The transverse-field Ising model on a triangulated polyhedron with 10 vertices, at Γ = 0.5

With Pauli matrices on 10 sites, H = C − Γ Σ Xᵢ and C = Σ J ZᵢZⱼ over 24 bonds:
J = 2 on 1–3, 1–7, 2–3, 2–7, 4–5, 4–10, 5–9, 9–10
J = 1 on 1–2, 1–8, 2–6, 3–4, 3–6, 3–8, 4–6, 4–8, 5–6, 5–10, 6–7, 6–9, 7–8, 7–9, 8–9, 8–10
Bound the lowest energy E₀.

Bounds are rounded outwards (lower ones down, upper ones up), and the values g(b) are rounded down before they are summed. Errors come from the printed bounds.

C is least, −16, in 10 configurations, such as {1,2,4,9} down, which frustrates 1–2, 3–6, 3–8, 5–6, 5–10, 6–7, 7–8, 8–10. So −16 − 10×0.5 = −21 ≤ E₀ ≤ −16. Give each site half of its bonds' energy, of size at most ½Σ|J|. Xᵢ anticommutes with that, so E₀ ≥ −6×√(0.5² + 3²) − 4×√(0.5² + 3.5²) ≥ −32.391. That ignores frustration. Sharing out only 0.1C, and bounding the rest by C's minimum, E₀ ≥ −0.9×16 − 6×√(0.5² + 0.3²) − 4×√(0.5² + 0.35²) ≥ −20.340.

No off-diagonal element is positive, so E₀ ≥ min Hψ/ψ over configurations, for any ψ > 0 (Barta). Take ψ = r^(C/2) with r = 0.7. If flipping site i raises C by 2bᵢ, then Hψ/ψ = Σ g(bᵢ) with g(b) = −b/2 − 0.5×0.7ᵇ, which is at least −3.542 at b = 7, −3.059 at 6, −2.585 at 5, −2.121 at 4, −1.672 at 3, −1.245 at 2, −0.85 at 1, −0.5 at 0, −0.215 at −1, −0.021 at −2, 0.042 at −3, −0.083 at −4, −0.475 at −5, −1.25 at −6, −2.572 at −7. The worst configuration at 7 of the 19 values of C:
C | configurations | down spins of the worst | Hψ/ψ
−16 | 10 | {1,2,4,9} | 2g(7) + 2g(4) + 2g(3) + 2g(2) + 2g(0) ≥ −18.16
−12 | 28 | {3,5,7,8} | g(6) + 2g(5) + g(4) + 2g(2) + 2g(1) + g(0) + g(−2) ≥ −15.061
−10 | 40 | {1,2,4,6,8} | g(7) + g(5) + g(3) + 4g(2) + 2g(0) + g(−3) ≥ −13.737
−2 | 88 | {1,2,4} | g(7) + 2g(4) + g(3) + g(1) + 4g(−2) + g(−7) ≥ −12.962
4 | 96 | {3,7} | 2g(7) + 2g(2) + 2g(−2) + 2g(−5) + 2g(−6) ≥ −13.066
10 | 48 | {3,6} | g(5) + g(4) + g(0) + g(−2) + g(−3) + 2g(−4) + 2g(−5) + g(−6) ≥ −7.551
32 | 2 | {} | 6g(−6) + 4g(−7) ≥ −17.788
The other 12 values of C give at least −13.752, so Barta's bound is E₀ ≥ −18.16.

The eigenvector certifies −17.29308 ≤ E₀ ≤ −17.29307. It has mean X ≈ 0.32, and weight ≈ 0.95 on the 10 minima of C. Optimized Barta and Rayleigh bounds, with sizes counted after symmetry, and errors from that upper end relative to the 1.29307 that it gains below −16:
  log ψ ∝ C (1 parameter): −18.152 (66%) and −16.997 (23%)
  a weight per bond (5 parameters): −17.440 (11%) and −17.222 (5.5%)
  + ZᵢZⱼ at distance 2 (11 parameters): −17.316 (1.8%) and −17.281 (0.93%)
  + all ZᵢZⱼ (12 parameters): −17.316 (1.8%) and −17.282 (0.86%)
  + any function of each bᵢ (24 parameters, 0.1 s): −17.2963 (0.25%) and −17.2918 (0.098%)
Minimizing ⟨H⟩ subject only to ⟨O†O⟩ ≥ 0 needs no enumeration. It gives −18.077 (61%; 39 moments) with O spanned by 1 and single Paulis, −17.515 (17%; 97 moments) with bond ZZ too and −17.2948 (0.13%; 671 moments, 1 s) with all bond strings.

The two simple lower bounds at other fields, each retuned, with wC shared out among the sites and the rest bounded by C's minimum:
Γ | w | anticommutation ≥ | r | Barta ≥ | E₀ ≤
0.25 | 0.05 | −18.17 | 0.631 | −16.93 | −16.57
1 | 0.2 | −24.68 | 0.772 | −21.15 | −19.17
3 | 0.55 | −42.01 | 0.879 | −36.73 | −33.36
10 | 1 | −105.03 | 0.9546 | −102.68 | −101.09